Counting the bound states of the well (1 + r)²e^(−r)

In the continuum in three dimensions, H = −∇² + V(r) (ħ = 1, mass ½), with V(r) = −8(1 + r)²e^(−r). For E = 0, −3 and −6, limit the number N(ℓ) of levels below E with angular momentum ℓ, and the total Σ(2ℓ + 1)N(ℓ).

Limits and their constants are rounded outwards to the digits shown (lower ones down, upper ones up), before being turned into whole counts. The tables' limits and the percentages come from the printed numbers.

In t = ln r, N(ℓ) counts the levels of −d²/dt² − q below −λ², where λ = ℓ + ½ and q = r²(E − V). At E = 0, q = 8r²(1 + r)²e^(−r), which peaks at r ≈ 3.6. As q ≤ 59.96 ≤ 8.5², only ℓ ≤ 7 can count (Hardy). Each nodal interval needs its own share of ∫q₊^p dt, where q₊ = max(q, 0) (Bargmann for p = 1, otherwise Glaser–Martin–Grosse–Thirring):
∫q₊ dt = 88, times 1/2, gives N ≤ 44.00/λ
∫q₊² dt = 3636, times 3/16, gives N ≤ 681.8/λ³
∫q₊⁴ dt = 4675028715/512 ≈ 9130900, times 945/8192, gives N ≤ 1054000/λ⁷
Solvable wells in t, with y ∝ r^b, give both limits. Morse's c + A(2y − y²) has ⌈(√A − √(λ² − c))/|b| − ½⌉ levels. Pöschl and Teller's c + Ay/(1 + y)² has ⌈(√(A + b²/4) − 2√(λ² − c))/b − ½⌉ levels. A negative count means none. Interval arithmetic proves:
(a) Aimed at ℓ = 5, y = √(r/3.6) allows q ≥ −232.32 + 290(2y − y²), so N ≥ ⌈33.558 − 2√(λ² + 232.32)⌉.
(b) Aimed at ℓ = 0, y = (r/3)^(5/2) allows q ≥ −5.93 + 228y/(1 + y)², so N ≥ ⌈5.560 − 4√(λ² + 5.93)/5⌉.
(c) Aimed at ℓ = 5, y = (r/3.4)³ allows q ≤ 10.02 + 212y/(1 + y)², so N ≤ ⌈4.380 − 2√(λ² − 10.02)/3⌉ for λ² > 10.02.
(d) Aimed at ℓ = 0, y = (r/3.1)^(5/2) allows q ≤ 0.11 + 276y/(1 + y)², so N ≤ ⌈6.165 − 4√(λ² − 0.11)/5⌉.
The table has the three integral limits that depend on λ, which are to be rounded down, and the lettered ones, which are to be rounded up. Then come the range that all the limits prove, and the true N from a validated node count.
ℓ | p=1 | p=2 | p=4 | (a) | (b) | (c) | (d) | proved | N
0 | 88.0 | 5460 | 135000000 | 3.05 | 3.57 | none | 5.87 | 4–6 | 5
1 | 29.4 | 203 | 61700 | 2.92 | 3.27 | none | 4.995 | 4–5 | 5
2 | 17.6 | 43.7 | 1730 | 2.66 | 2.76 | none | 4.19 | 3–5 | 4
3 | 12.6 | 15.91 | 164 | 2.28 | 2.14 | 3.39 | 3.38 | 3–4 | 3
4 | 9.78 | 7.49 | 28.3 | 1.77 | 1.46 | 2.25 | 2.58 | 2–3 | 2
5 | 8.00 | 4.10 | 6.93 | 1.14 | 0.74 | 1.39 | 1.78 | 2 | 2
6 | 6.77 | 2.49 | 2.16 | 0.41 | 0.007 | 0.60 | 0.98 | 1 | 1
7 | 5.87 | 1.62 | 0.79 | −0.42 | −0.75 | −0.15 | 0.18 | 0 | 0
The total, 114, is bracketed by 4 + 12 + 15 + 21 + 18 + 22 + 13 = 105 and 6 + 15 + 25 + 28 + 27 + 22 + 13 = 136. For ℓ ≤ 7, Bargmann alone allows 666, and all the integrals 477. Numerically, as λ rises from ½, N drops at λ ≈ 1.5756, 3.0670, 4.4752, 5.8232 and 7.1254. These have Σλ ≈ 22.0664 and Σλ³ ≈ 681.617, which are 50% and 99.97% of their Lieb–Thirring limits, 44.00 and 681.8.

At E = −3, q = 8r²(1 + r)²e^(−r) − 3r², which peaks at r ≈ 2.7 and vanishes at 4.33. As q ≤ 31.82 ≤ 6.5², only ℓ ≤ 5 can count. The integrals are about 35.274, 779.32 and 555130, so N ≤ 17.64/λ, 146.2/λ³ and 64040/λ⁷.
(a) Aimed at ℓ = 4, y = (r/2.7)^(3/2) allows q ≥ −7.55 + 39(2y − y²), so N ≥ ⌈3.663 − 2√(λ² + 7.55)/3⌉.
(b) Aimed at ℓ = 0, y = (r/2.8)² allows q ≥ −0.08 + 31(2y − y²), so N ≥ ⌈2.283 − √(λ² + 0.08)/2⌉.
(c) Aimed at ℓ = 4, y = (r/2.5)⁴ allows q ≤ 8.51 + 100y/(1 + y)², so N ≤ ⌈2.050 − √(λ² − 8.51)/2⌉ for λ² > 8.51.
(d) Aimed at ℓ = 0, y = (r/2.1)³ allows q ≤ 0.16 + 164y/(1 + y)², so N ≤ ⌈3.798 − 2√(λ² − 0.16)/3⌉.
ℓ | p=1 | p=2 | p=4 | (a) | (b) | (c) | (d) | proved | N
0 | 35.3 | 1170 | 8200000 | 1.80 | 1.99 | none | 3.60 | 2–4 | 3
1 | 11.8 | 43.4 | 3750 | 1.57 | 1.51 | none | 2.84 | 2–3 | 2
2 | 7.06 | 9.36 | 105 | 1.18 | 1.02 | none | 2.16 | 2–3 | 2
3 | 5.04 | 3.41 | 9.96 | 0.69 | 0.52 | 1.09 | 1.48 | 1–2 | 1
4 | 3.92 | 1.61 | 1.72 | 0.14 | 0.02 | 0.34 | 0.81 | 1 | 1
5 | 3.21 | 0.88 | 0.43 | −0.44 | −0.48 | −0.28 | 0.15 | 0 | 0
The total, 35, is bracketed by 2 + 6 + 10 + 7 + 9 = 34 and 4 + 9 + 15 + 14 + 9 = 51.

At E = −6, q = 8r²(1 + r)²e^(−r) − 6r², which peaks at r ≈ 2.1 and vanishes at 3.12. As q ≤ 15.07 ≤ 4.5², only ℓ ≤ 3 can count. The integrals are about 14.865, 154.22 and 24491, so N ≤ 7.433/λ, 28.92/λ³ and 2826/λ⁷.
(a) Aimed at ℓ = 0, y = (r/2.1)² allows q ≥ −0.47 + 15(2y − y²), so N ≥ ⌈1.436 − √(λ² + 0.47)/2⌉.
(b) Aimed at ℓ = 2, y = (r/2)⁴ allows q ≤ 3.37 + 48y/(1 + y)², so N ≤ ⌈1.303 − √(λ² − 3.37)/2⌉ for λ² > 3.37.
(c) Aimed at ℓ = 0, y = (r/1.9)³ allows q ≤ 0.14 + 64y/(1 + y)², so N ≤ ⌈2.214 − 2√(λ² − 0.14)/3⌉.
ℓ | p=1 | p=2 | p=4 | (a) | (b) | (c) | proved | N
0 | 14.9 | 232 | 362000 | 1.01 | none | 1.993 | 2 | 2
1 | 4.96 | 8.57 | 166 | 0.61 | none | 1.25 | 1–2 | 1
2 | 2.98 | 1.86 | 4.64 | 0.13 | 0.46 | 0.57 | 1 | 1
3 | 2.13 | 0.68 | 0.44 | −0.35 | −0.18 | −0.10 | 0 | 0
The total, 10, is bracketed by 2 + 3 + 5 = 10 and 2 + 6 + 5 = 13.